The Lipkin–Meshkov–Glick model with 30 fermions: bounds from sums of squares

30 fermions occupy two 30-fold levels a distance 30 apart, in the multiplet of largest quasi-spin. They have the pair-scattering term −(S₊² + S₋²)/2 and a one-body mixing −1.5 S_x. On the 31 states of S = 15, with [S_x, S_y] = iS_z,
H = −S_x² + S_y² − 1.5 S_x + 30 S_z.
Bound the lowest eigenvalue E.

Bounds are rounded outwards (lower ones down, upper ones up). Gaps and percentages come from the printed numbers, unless stated otherwise.

A coherent state along the unit vector n has ⟨S_x²⟩ = 217.5 n_x² + 7.5, so ⟨H⟩ = −217.5 n_x² + 217.5 n_y² − 22.5 n_x + 450 n_z. At n = (0.4, 0, −√0.84), E ≤ −456.23. At the unrounded minimum the curvatures of ⟨H⟩/S are 8.400 and 61.74, so harmonic fluctuations would lower its −456.232 by (√61.74 − √8.400)²/4, to −462.380 (uncertified). With m the projection on the unrounded best n, the states m = 14 and 13 lie 35.1 and 69.7 above m = 15, and |⟨15|H|13⟩| ≈ 19.2. Mixing m ≥ 13 gives E ≤ −461.176, m ≥ 11 gives E ≤ −462.327, m ≥ 7 gives E ≤ −462.953 and m ≥ −1 gives E ≤ −463.078.

Berezin–Lieb. H is an integral over coherent-state projectors, which resolve the identity, of a function found by S_x → 16 n_x and S_x² → 16·16.5 n_x² − 8. So E is at least that function's minimum on the sphere. The function is −264 n_x² + 264 n_y² − 24 n_x + 480 n_z. Adding 285.12 (n² − 1) and completing squares, E ≥ −285.12 − 12²/21.12 − 240²/285.12 ≥ −493.96.

Real squares. Adding 1.1 times the Casimir S_x² + S_y² + S_z² = 240 gives H + 264 = 0.1 S_x² + 2.1 S_y² + 1.1 S_z² − 1.5 S_x + 30 S_z. Completing each square, E ≥ −264 − 0.75²/0.1 − 15²/1.1 ≥ −474.18. Equality would need the sharp values S_x = 7.5, S_y = 0 and S_z ≈ −13.6, against ΔS_x ΔS_y ≥ |⟨S_z⟩|/2 ≈ 6.8.

Complex squares are positive too, and bring in the commutators:
A = 0.06 S_x − 0.24 iS_y − 0.215, A†A = 0.0036 S_x² + 0.0576 S_y² − 0.0258 S_x + 0.0144 S_z + 0.046225,
B = 1.06 S_z − 1.07 iS_y + 14.88, B†B = 1.1449 S_y² + 1.1236 S_z² − 1.1342 S_x + 31.5456 S_z + 221.4144.
With 1.06 times the Casimir,
H + 254.4 = 0.06 S_x² + 2.06 S_y² + 1.06 S_z² − 1.5 S_x + 30 S_z = A†A/0.06 + B†B/1.06 + r S_y² − 0.215²/0.06 − 14.88²/1.06,
where r = 2.06 − 0.24²/0.06 − 1.07²/1.06 ≈ 0.020 > 0. So E ≥ −254.4 − 0.215²/0.06 − 14.88²/1.06 ≥ −464.06.

Diagonalization gives E ≤ −463.07923, which is about 6.85 below the best coherent state's −456.232. Gaps are shares of that 6.85. The ground state's unrounded moments give ⟨A†A/0.06⟩ ≈ 0.34, ⟨B†B/1.06⟩ ≈ 0.58 and ⟨r S_y²⟩ ≈ 0.049. The harmonic estimate is too high by 10%. The best sums of squares of polynomials of degree d in the spin give these bounds, beside the (uncertified) moments of their dual solutions. Each row has its own certificate, which isn't printed, so d = 1 can beat the rounded squares above.
d | operators | E ≥ | gap | ⟨S_x²⟩ | ⟨S_y²⟩ | ⟨S_z²⟩ | ⟨S_x⟩ | ⟨S_z⟩ | time
1 | 4 | −464.01558 | 14% | 40.33 | 1.75 | 197.92 | 3.51 | −14.01 | 20 ms
2 | 9 | −463.07976 | 0.0077% | 40.97 | 2.48 | 196.55 | 4.49 | −13.93 | 60 ms
exact | – | −463.07924 | – | 40.96 | 2.49 | 196.55 | 4.49 | −13.93 | –

For other spins, with the linear terms multiplied by S/15, the energy, that scale and each method's gap are below. The row S = 15 uses the figures above, and the others unrounded ones.
S | E ≤ | scale | Berezin–Lieb | real squares | d = 1 | d = 2
7/2 | −26.14 | 1.46 | 584% | 177% | 64% | 0.016%
15/2 | −117.23 | 3.45 | 468% | 157% | 35% | 0.019%
15 | −463.07 | 6.85 | 451% | 162% | 14% | 0.0077%
30 | −1840.55 | 13.1 | 465% | 176% | 3.8% | ≤0.01%
60 | −7340.53 | 25.3 | 481% | 186% | 1.4% | ≤0.01%